Bose–Hubbard model on the Cairo pentagonal lattice at filling 1/2

Each site of the infinite Cairo pentagonal lattice holds any number of bosons, n = b†b. An A site (1/3 of all) has 4 AB bonds, and a B site has 2 AB bonds and 1 BB bond.
H = −Σ_AB K_ij − ½ Σ_BB K_ij + Σ u_i, with K_ij = b_i†b_j + h.c. and u = 4n(n − 1).
Bound e, the lowest energy per site at mean density ⟨n⟩ = 1/2.

Bounds and percentage ranges are rounded outwards (lower ends down, upper ends up). Gaps and other percentages come from the printed numbers.

Anderson's bound writes H as a sum of overlapping cluster Hamiltonians h, each at least its lowest level. A chemical potential handles the density: replacing u by v = u + 0.4n shifts e by 0.2. Each h conserves N = Σ n, so small N can be diagonalized (levels at or near the minimum are rounded down, to certified floors). For the tail of large N, h is bounded by a sum of one-site floors, since ±K_ij ≤ n_i + n_j.
An AB bond, from A to B, has h = −K₁₂ + ¼v₁ + 0.4v₂. On |0, 2⟩, |1, 1⟩, |2, 0⟩ it is [3.52, −√2, 0; −√2, 0.26, −√2; 0, −√2, 2.2]. For N = 0…2 the lowest levels are 0, −0.8705, −0.853. For whole n the floor is n² − 1.9n ≥ 2n − 3.8 on A and 1.6n² − 2.44n ≥ 2n − 2.84 on B, so h ≥ 2N − 6.64, which is at least −0.64 from N = 3 on.
A BB bond has h = −½K₁₂ + 0.2(v₁ + v₂). On |1, 1⟩, |2, 0⟩ (symmetrized) it is [0.16, −1; −1, 1.76]. For N = 0…2 the lowest levels are 0, −0.4201, −0.321. For whole n the floor is 0.8n² − 1.22n ≥ n − 1.42 on each end, so h ≥ N − 2.84, which is at least 0.16 from N = 3 on.
So e ≥ −0.2 + 4/3 × (−0.8705) + 1/3 × (−0.4201) ≥ −1.501.

For the star of bonds around an A site, let h be 0.92u + 1.09n at the centre, plus the mean of 1.5u + 1.6n − 3.56K over its 4 AB neighbours. For N = 0…6 the lowest levels are 0, −1.068, −1.475, −1.4778, −1.074, −0.073, 1.913. For whole n the floor is 3.68n² − 6.15n ≥ 2.1n − 4.57 on the centre and 1.5n² − 1.99n ≥ 2.1n − 2.59 on each of 4 tips, so h ≥ 2.1N − 14.93, which is at least −0.23 from N = 7 on.
For the star of bonds around a B site, let h be 0.18u + 0.25n at the centre, plus the mean of 0.04u + 0.04n − 0.22K over its 2 AB neighbours, plus 0.07u + 0.12n − 0.25K for its BB neighbour. For N = 0…6 the lowest levels are 0, −0.141, −0.1895, −0.187, −0.117, 0.019, 0.218. For whole n the floor is 0.72n² − 0.94n ≥ 0.225n − 0.445 on the centre, 0.08n² − 0.17n ≥ 0.225n − 0.47 on each of 2 tips and 0.28n² − 0.41n ≥ 0.225n − 0.355 on one tip, so h ≥ 0.225N − 1.74, which is at least −0.165 from N = 7 on.
The stars add up to H with u replaced by u + 1.17n, so e ≥ −0.585 + 1/3 × (−1.4778) + 2/3 × (−0.1895) ≥ −1.204.

Trial states bound e from above. The best Gutzwiller product of one-site states that was found has probabilities P(0), P(1), … ≈ 0.473, 0.484, 0.042, 0.001, <0.001, … with |⟨b⟩| = 0.69 on A, and 0.556, 0.424, 0.020, <0.001, … with |⟨b⟩| = 0.62 on B. From its unrounded amplitudes, on-site energy 0.229 and hopping −1.268 give e ≤ −1.039. Products of clusters of 2 sites, holding 1/4 of the AB bonds and 1/2 of the BB bonds, give −1.052. Those of 4 sites, holding 9/16 of the AB bonds, give −1.067.

In the table, a cluster's bonds first have equal weights within a class, each with its share of its ends. Then each u, n and bond gets its own weight. The chemical potential is optimized for every entry. Sectors up to the listed N (lower for a row's smaller clusters) are certified one by one, on symmetric states, which hold the lowest level by Perron–Frobenius. A double star is a bond and every bond that touches it. Gaps from the reweighted bounds to −1.067 are relative to T = 1.28, the size of the hopping energy in the cluster product.
clusters | sites | N ≤ | states in the largest sector | e ≥ (equal) | e ≥ (reweighted) | gap | seconds
bonds | 2, 2 | 24 | 25 | −1.501 | −1.501 | 34% | 0.3
stars | 5, 4 | 9 | 95 | −1.216 | −1.204 | 11% | 0.6
pentagons | 5 | 8 | 255 | −1.213 | −1.210 | 11% | 0.3
double stars | 7, 6 | 10 | 2379 | −1.192 | −1.166 | 7.7% | 2

Once averaged over the lattice's symmetries, a state has the same ⟨n⟩, ⟨u⟩ and ⟨K⟩ throughout each class, and reweighting exploits that. The optimum of the equally weighted double stars has these uncertified averages (leaving out a cluster whose bonds' best weights are nearly 0, where any missing share lies):
part | averages | its best share of the class's u or K
α: 1 B site of degree 3 | ⟨n⟩ = 0.47, ⟨u⟩ = 0.13 | 0.50
β: 1 A site of degree 4 | ⟨n⟩ = 0.60, ⟨u⟩ = 0.33 | 0.87
γ: 3 B sites of degree 1 | ⟨n⟩ = 0.48, ⟨u⟩ = 0.13 | 0.41
δ: 1 A site of degree 1 | ⟨n⟩ = 0.62, ⟨u⟩ = 0.27 | 0.12
ε: 1 B site of degree 1 | ⟨n⟩ = 0.45, ⟨u⟩ = 0.09 | 0.08
1 AB bond α–β | ⟨K⟩ = 0.86 | 0.34
3 AB bonds β–γ | ⟨K⟩ = 0.95 | 0.51
1 AB bond α–δ | ⟨K⟩ = 0.98 | 0.14
1 BB bond α–ε | ⟨K⟩ = 0.79 | 0.98
After reweighting, ⟨u⟩ = 0.12 on B sites, ⟨u⟩ = 0.29 on A sites, ⟨K⟩ = 0.91 on AB bonds and ⟨K⟩ = 0.79 on BB bonds. Leaving the weights of n, of u or of the bonds unoptimized gives −1.181, −1.184 or −1.190. With all weights free, also making equivalent sites agree on every P(n) up to n = 4 adds nothing visible. Thus −1.166 ≤ e ≤ −1.067, and the Gutzwiller bound is too high by 2.1% to 10% of T.

With the hopping scaled by s, using reweighted double stars:
s | e ≥ | Gutzwiller e ≤ | its largest |⟨b⟩|
1/4 | −0.247 | −0.206 | 0.56
1/2 | −0.530 | −0.452 | 0.62
3/4 | −0.838 | −0.732 | 0.66
5/4 | −1.507 | −1.364 | 0.71
3/2 | −1.858 | −1.702 | 0.73
2 | −2.578 | −2.404 | 0.75
As e is concave in s, the true hopping energy at s = 1 is at least (−2.578 + 1.067)/1 = −1.511 and at most (−1.067 + 0.247)/0.75 < −1.093.